Replacing the long-range repulsion in an acyclic C₁₂H₁₄ non-Kekulé diradical by a short-range lower bound

The molecule is C₁₂H₁₄, with the SMILES [CH2]C([CH2])=CC=CC(=C)C(=C)C=C. Its 12 carbons, numbered in that order, have one π orbital each, and the 11 bonds are 1–2–3, 4–5–6–7–8, 9–10, 11–12, 2–4, 7–9 and 9–11. The Hamiltonian is H = −t Σ hᵢⱼ + U Σ nᵢ↑nᵢ↓ + Σ Vᵢⱼ(nᵢ − 1)(nⱼ − 1), where hᵢⱼ = Σσ (c†ᵢσ cⱼσ + h.c.) hops along a bond. Here t = 2.4 eV and U = 11.13 eV. The geometry is idealized as flat, with bonds of 1.4 Å and 120° angles; 1–2–4–5, 2–4–5–6, 4–5–6–7, 5–6–7–9, 6–7–9–11 and 7–9–11–12 are trans. The last sum has each pair of atoms once. At r Å apart, Vᵢⱼ is the Mataga–Nishimoto form U/(1 + Ur/14.4) rounded to 0.01 eV, which at the shortest distances gives 5.35 eV at 1.40 Å, 3.87 eV at 2.425 Å and 3.52 eV at 2.80 Å.

E₀ is the lowest energy of this finite Pariser–Parr–Pople model with 12 π electrons. How much of the repulsion can a short-range model keep, while staying below it as an operator?

Bounds are rounded outwards (lower ones down, upper ones up), and the uniform repulsion W is rounded down. Errors come from the printed numbers.

Up to one-body terms the repulsion is ½Σᵢⱼ Vᵢⱼnᵢnⱼ, with Vᵢᵢ = U. Some of its rows are:
atom 1: 11.13, 5.35, 3.87, 3.87, 2.88, 2.34, 1.95, 1.87, 1.68, 1.65, 1.47, 1.31
atom 2: 5.35, 11.13, 5.35, 5.35, 3.87, 2.88, 2.34, 2.27, 1.95, 1.87, 1.68, 1.47
atom 3: 3.87, 5.35, 11.13, 3.87, 3.52, 2.62, 2.27, 2.34, 1.87, 1.74, 1.65, 1.43
atom 4: 3.87, 5.35, 3.87, 11.13, 5.35, 3.87, 2.88, 2.62, 2.34, 2.27, 1.95, 1.68
atom 5: 2.88, 3.87, 3.52, 5.35, 11.13, 5.35, 3.87, 3.52, 2.88, 2.62, 2.34, 1.95
atom 6: 2.34, 2.88, 2.62, 3.87, 5.35, 11.13, 5.35, 3.87, 3.87, 3.52, 2.88, 2.34

Put xᵢ = nᵢ − 1, so that Σxᵢ = 0; all eigenvalues below are on such neutral vectors. If V − W is positive semidefinite on them, dropping ½x·(V − W)x can only lower the energy. This is Onsager's argument, and it leaves the repulsion W and a one-body potential. The simpler model's ground state, tried in the full H, also gives an upper bound. A uniform on-site W can be as large as V's least eigenvalue, 4.581 eV, whose charge pattern is (0.01, −0.06, 0.03, 0.09, −0.20, 0.33, −0.56, 0.23, 0.56, −0.23, −0.30, 0.12). With W = 4.58 eV, the dropped term's mean in H's numerical ground state is spread over V's eigenvectors as follows.

eigenvalue v | ⟨x²⟩ along it | ½(v − 4.58)⟨x²⟩
4.581 | 0.5273 | 0.0003
4.804 | 0.4896 | 0.055
5.092 | 0.4741 | 0.121
5.589 | 0.4209 | 0.212
6.259 | 0.3997 | 0.336
6.535 | 0.2728 | 0.267
7.245 | 0.1864 | 0.248
8.324 | 0.1374 | 0.257
8.574 | 0.1375 | 0.275
11.779 | 0.0625 | 0.225
19.078 | 0.0257 | 0.186

A small semidefinite program then chooses, for each of three ranges, a W that is positive semidefinite on neutral vectors and makes that mean nearly least, and V − W ⪰ 0 is checked exactly after rounding. The longest-ranged W is not shown. The table has each entry where some W isn't 0.

atom or pair | V | W on-site | W up to one bond
1 | 11.13 | 7.03 | 6.50
2 | 11.13 | 3.86 | 6.48
3 | 11.13 | 6.64 | 7.13
4 | 11.13 | 5.52 | 6.30
5 | 11.13 | 4.13 | 5.72
6 | 11.13 | 5.26 | 5.97
7 | 11.13 | 3.53 | 5.46
8 | 11.13 | 6.52 | 6.55
9 | 11.13 | 4.34 | 5.69
10 | 11.13 | 5.49 | 6.45
11 | 11.13 | 3.95 | 6.74
12 | 11.13 | 6.45 | 7.59
1–2 | 5.35 | 0 | 1.07
2–3 | 5.35 | 0 | 1.14
2–4 | 5.35 | 0 | 0.98
4–5 | 5.35 | 0 | 0.70
5–6 | 5.35 | 0 | 0.61
6–7 | 5.35 | 0 | 0.64
7–8 | 5.35 | 0 | 0.53
7–9 | 5.35 | 0 | 0.55
9–10 | 5.35 | 0 | 0.51
9–11 | 5.35 | 0 | 0.80
11–12 | 5.35 | 0 | 1.57

Each interacting model's energy is certified by Barta's inequality in Lieb's cone of spin-reflection-positive states, in about 13 s. The best determinant found, with Sᶻ = 1, gives −17.511 eV, which is 2.110 eV above the last row's upper bound. Errors are measured from that bound, as shares of this correlation energy.

W | largest eigenvalue of V − W | dropped term's mean in H's state | Σ⟨nᵢ↑nᵢ↓⟩ in the simpler model | E₀ ≥ | E₀ ≤ | lower bound's error
none (Hartree) | 19.08 | 9.359 | degenerate | −32.672 | – | 619%
uniform on-site | 14.50 | 2.182 | 1.85 | −22.097 | −19.269 | 117%
on-site | 13.96 | 1.557 | 1.74 | −21.362 | −19.399 | 83%
up to one bond | 10.94 | 0.689 | 1.65 | −20.362 | −19.561 | 35%
up to two bonds | 7.30 | 0.399 | 1.61 | −20.037 | −19.603 | 20%
all of V | 0.00 | 0.000 | 1.57 | −19.622 | −19.621 | –

Cutting V off in the fluctuations x, while keeping the one-body potential, isn't safe. Taking U alone or U and the bonds' Vᵢⱼ as W leaves least eigenvalues of −6.55 and −7.89 eV in V − W, and gives energies of about −13.436 and −19.558 eV, both above E₀.